Temple and Lehmann bounds for a linear potential with an exponential centre in the s wave

In the continuum in three dimensions, H = −∇² + V(r) (ħ = 1, mass ½), with V(r) = r + e^(−r). Bound the lowest level E with ℓ = 0, using N-term polynomials in r times r e^(−0.9r) or in r² times r e^(−0.25r²) as reduced radial functions. Errors are relative to the kinetic energy.

Bounds are rounded outwards (lower ones down, upper ones up), and Temple's parameter ρ is rounded down. Errors and the gap come from the printed numbers.

Temple's bound, E ≥ ⟨H⟩ − σ²/(ρ − ⟨H⟩) with σ² = ⟨H²⟩ − ⟨H⟩², follows from (H − E)(H − ρ) ≥ 0. It needs a ρ above ⟨H⟩ and no higher than the rest of this sector's spectrum. Interval arithmetic shows V ≥ 7.2535 − 0.00128331/sinh²(0.21r) − 6.129459 sech²(0.21r). That Pöschl–Teller potential, a constant plus α²s(s − 1)/sinh²(αr) − α²b(b + 1) sech²(αr) with α = 0.21, s = 0.97 and b = 11.3, adds −α²(b − s − 2n)² to that constant for n nodes. It therefore has its second level at 7.2535 − (0.21·8.33)² ≈ 4.193, so take ρ = 4.19. For reference, node counting gives 2.587353960 < E < 2.587353961, with a kinetic energy near 0.685. The tables give the N-term Ritz upper bound, that state's variance and Temple bound, and Lehmann's lower bound. Brackets give errors from the middle of the node count's interval.

For u = r e^(−0.9r), Hu/u = 1.8/r − 0.81 + r + e^(−r). ⟨1/r⟩ = 0.9, ⟨r⟩ = 5/3 ≈ 1.66667 and ⟨e^(−r)⟩ = 729/2744 ≈ 0.265671, so ⟨H⟩ ≈ 2.74234. The square is 3.24/r² − 2.916/r + 4.2561 − 1.62r + r² + 3.6e^(−r)/r − 1.62e^(−r) + 2r e^(−r) + e^(−2r), so ⟨H²⟩ ≈ 5.2488 − 2.6244 + 4.2561 − 2.7000 + 3.7037 + 1.3390 − 0.4304 + 0.5693 + 0.1063 ≈ 9.4684 and σ² ≈ 1.9480. Temple subtracts 1.9480/1.4477 ≈ 1.346.
With u normalized and ru added, the matrices of 1, H and H² are S ≈ [[1, 1.66667], [1.66667, 3.7037]], H ≈ [[2.74234, 4.43835], [4.43835, 11.6947]] and G ≈ [[9.46837, 10.5924], [10.5924, 41.9255]]. From the unrounded entries, Ritz's equation is λ² − 7.62157λ + 13.3616 ≈ 0. Lehmann's bound, the best Temple bound in the span, is the root below ρ of det(G − ρH − λ(H − ρS)), here λ² − 24.1859λ + 52.8636 ≈ 0.
N | Ritz | its σ² | its Temple bound | Lehmann
1 | 2.743 (23%) | 1.95 | 1.39 (175%) | 1.39 (175%)
2 | 2.734 (21%) | 1.415 | 1.762 (120%) | 2.429 (23%)
3 | 2.616 (4.2%) | 0.1257 | 2.536 (7.5%) | 2.564 (3.4%)
4 | 2.5928 (0.80%) | 0.187 | 2.475 (16%) | 2.566 (3.1%)
6 | 2.5895 (0.31%) | 0.0369 | 2.566 (3.1%) | 2.5854 (0.29%)
8 | 2.58747 (0.017%) | 0.00882 | 2.5819 (0.80%) | 2.58654 (0.12%)
At N = 8 (50 ms), the Ritz state's innermost 1% of probability carries 87% of σ², and its outermost 1% carries 2%.

For u = r e^(−0.25r²), Hu/u = 1.5 + r − 0.25r² + e^(−r). ⟨r⟩ = 2√2/√π ≈ 1.5957691, ⟨r²⟩ = 3 and ⟨e^(−r)⟩ ≈ 0.24842861, so ⟨H⟩ ≈ 2.5941977. The square is 2.25 + 3r + 0.25r² − 0.5r³ + 0.0625r⁴ + 3e^(−r) + 2r e^(−r) − 0.5r²e^(−r) + e^(−2r), so ⟨H²⟩ ≈ 2.2500000 + 4.7873074 + 0.7500000 − 3.1915382 + 0.9375000 + 0.7452858 + 0.6020547 − 0.2221292 + 0.0852509 ≈ 6.743731 and σ² ≈ 0.013869. Temple subtracts 0.013869/1.5958 ≈ 0.008691.
Adding r²u gives S ≈ [[1, 3], [3, 15]], H ≈ [[2.5942, 7.57733], [7.57733, 48.0099]] and G ≈ [[6.74373, 18.8686], [18.8686, 165.099]]. From the unrounded entries, Ritz's equation is λ² − 6.909809λ + 11.18853 ≈ 0. Lehmann's is λ² − 7.902572λ + 13.74794 ≈ 0.
N | Ritz | its σ² | its Temple bound | Lehmann
1 | 2.5942 (1.0%) | 0.01387 | 2.5855 (0.27%) | 2.5855 (0.27%)
2 | 2.59013 (0.41%) | 0.00935 | 2.5842 (0.46%) | 2.5857 (0.24%)
3 | 2.587389 (0.0051%) | 0.000251 | 2.58723 (0.018%) | 2.58723 (0.018%)
4 | 2.587389 (0.0051%) | 0.000252 | 2.58723 (0.018%) | 2.58724 (0.017%)
6 | 2.5873560 (0.00030%) | 0.0000241 | 2.587340 (0.0020%) | 2.587341 (0.0019%)
8 | 2.58735427 (0.000045%) | 5.32×10⁻⁶ | 2.5873509 (0.00045%) | 2.5873510 (0.00043%)
At N = 8 (1.4 s), the Ritz state's innermost 1% of probability carries 23% of σ², and its outermost 1% carries 15%.

With ρ = 4.19, the tables give at best 2.5873510 ≤ E ≤ 2.58735427, a gap of 0.00048%.